Weighted Anderson clusters for the spin-½ Heisenberg ladder with unequal legs, and with four-spin exchange

Each cell n ∈ ℤ has spins aₙ and bₙ of length ½ (ħ = 1), and

H = Σₙ [aₙ·aₙ₊₁ + 0.75 bₙ·bₙ₊₁ + 0.25 aₙ·bₙ + 2 (aₙ·bₙ₊₁)(bₙ·aₙ₊₁)].

Bound the ground-state energy per cell, e, by sharing each coupling among its copies in a finite cluster, equally and then optimally.

Gaps come from the printed, rounded bounds.

If the translates of K add up to H, then e is at least K's lowest level. All bounds are verified and rounded outwards. On the consecutive sites a₁, b₁, a₂, b₂ (written a₁…b₂), equal shares give

K = a₁·a₂ + (3/4) b₁·b₂ + (1/8) (a₁·b₁ + a₂·b₂) + 2 (a₁·b₂)(b₁·a₂).

For total spin 0, with a₁ + b₁ of length 0 or 1, the matrix is [[3/16, −11√3/16], [−11√3/16, 1/16]]. The sectors of K begin at (1 − √91)/8 ≈ −1.0674 for total spin 0 (2 multiplets), −0.788 for 1 (3) and 0.625 for 2 (1). So e ≥ −1.068.

On a₁…a₃, equal shares give

K = (1/2) (a₁·a₂ + a₂·a₃) + (3/4) b₁·b₂ + (1/8) (a₁·b₁ + a₂·b₂) + 2 (a₁·b₂)(b₁·a₂).

The sectors of K begin at −1.007 for total spin ½ (5 multiplets), −0.600 for 3/2 (4) and 0.625 for 5/2 (1). So e ≥ −1.007.

The lowest multiplet has ⟨a₁·a₂⟩ = −0.09 and ⟨a₂·a₃⟩ = −0.69; ⟨a₁·b₁⟩ = 0.015 and ⟨a₂·b₂⟩ = 0.002. To first order, moving part of a positive coupling to a copy with a higher mean raises the level, though the joint optimum need not follow this for every copy. Optimizing and rounding gives

K = 0.75 a₁·a₂ + 0.25 a₂·a₃ + 0.75 b₁·b₂ + 0.25 a₂·b₂ + 2 (a₁·b₂)(b₁·a₂).

The sectors of K begin at −0.9372 for total spin ½, −0.668 for 3/2 and 0.625 for 5/2. So e ≥ −0.938. This cluster's −0.933 in the table below uses the shares before rounding.

Matrix-product states of bond dimension χ give e ≤ −0.605 (χ = 2), −0.702 (χ = 4), −0.732 (χ = 8), −0.735 (χ = 16) and −0.736 (χ = 32 to 48). For 12 of the 21 clusters tried, picked by their results, the table has the lower bound with equal shares, that level's total spin, and the bound with optimized shares. A gap is the distance to −0.736 as a fraction of |e| ≈ 0.736.

cluster | spins | states | equal shares | total spin | gap | optimized | gap | time
a₁…b₂ | 4 | 16 | −1.068 | 0 | 45% | −1.068 | 45% | 0.01 s
a₁…a₃ | 5 | 32 | −1.007 | ½ | 37% | −0.933 | 27% | 0.02 s
a₁…b₃ | 6 | 64 | −0.817 | 0 | 11% | −0.801 | 8.8% | 0.02 s
a₁…a₄ | 7 | 128 | −0.867 | ½ | 18% | −0.801 | 8.8% | 0.03 s
a₁…b₄ | 8 | 256 | −0.831 | 0 | 13% | −0.801 | 8.8% | 0.1 s
a₁…a₅ | 9 | 512 | −0.833 | ½ | 13% | −0.781 | 6.1% | 0.3 s
a₁…b₅ | 10 | 1024 | −0.780 | 0 | 6.0% | −0.762 | 3.5% | 0.4 s
b₁…b₆ | 11 | 2048 | −0.808 | ½ | 9.8% | −0.762 | 3.5% | 1 s
a₁…b₆ | 12 | 4096 | −0.788 | 0 | 7.1% | −0.762 | 3.5% | 4 s
a₁…a₇ | 13 | 8192 | −0.798 | ½ | 8.4% | −0.755 | 2.6% | 3 s
a₁…b₇ | 14 | 16384 | −0.765 | 0 | 3.9% | −0.749 | 1.8% | 9 s
b₁…a₈ | 14 | 16384 | −0.818 | 0 | 11% | −0.752 | 2.2% | 9 s

So −0.749 ≤ e ≤ −0.736. The lower bound comes from the row a₁…b₇, by a separate certificate that is not printed. Optimized, a₁…b₅ already beats the −0.765 of 14 spins with equal shares. On a₁…b₅ optimizing gains 0.018. With the rest kept equal, reweighting aₙ·aₙ₊₁ alone recovers 32% of the unrounded gain; bₙ·bₙ₊₁ alone, 13%; aₙ·bₙ alone, 31%; (aₙ·bₙ₊₁)(bₙ·aₙ₊₁) alone, 38% (separate gains need not add up).

On a₁…b₇, the rounded shares below, listed from left to right, prove e ≥ −0.750. This cluster's −0.749 in the table above uses the shares before rounding. At the optimum, some state of the lowest level gives all copies of a term one mean. The means are uncertified.

term | copies' means at equal shares | new shares | common mean at the optimum | trial state
aₙ·aₙ₊₁ | −0.54, −0.36, −0.43, −0.43, −0.36, −0.54 | 0.07, 0.18, 0.25, 0.25, 0.18, 0.07 | −0.414 | −0.393
bₙ·bₙ₊₁ | −0.51, −0.39, −0.42, −0.42, −0.39, −0.51 | 0.05, 0.14, 0.18, 0.19, 0.14, 0.05 | −0.411 | −0.389
aₙ·bₙ | −0.33, −0.18, −0.25, −0.16, −0.25, −0.18, −0.33 | 0.01, 0.03, 0.06, 0.05, 0.06, 0.03, 0.01 | −0.070 | 0.012
(aₙ·bₙ₊₁)(bₙ·aₙ₊₁) | 0.06, 0.02, 0.03, 0.03, 0.02, 0.06 | 0.14, 0.36, 0.5, 0.5, 0.36, 0.14 | −0.004 | −0.028

Periodic rings have the uncertified energies per cell −0.7605 for 6 cells (below [−0.749, −0.736]), −0.7322 for 7 (above) and −0.7475 for 8 (inside).

With coupling J on (aₙ·bₙ₊₁)(bₙ·aₙ₊₁), the cluster a₁…a₃ has these rounded best shares. The upper bounds use χ ≤ 16.

J | equal-share bound | shares of aₙ·aₙ₊₁ | aₙ·bₙ | e ≥ | e ≤
0.5 | −1.029 | 0.55, 0.45 | 0.05, 0.2 | −1.025 | −0.777
1 | −1.003 | 0.6, 0.4 | 0.1, 0.15 | −0.987 | −0.755
3 | −1.098 | 0.9, 0.1 | −0.4, 0.65 | −0.952 | −0.792
4 | −1.241 | 0.9, 0.1 | −0.6, 0.85 | −1.139 | −0.892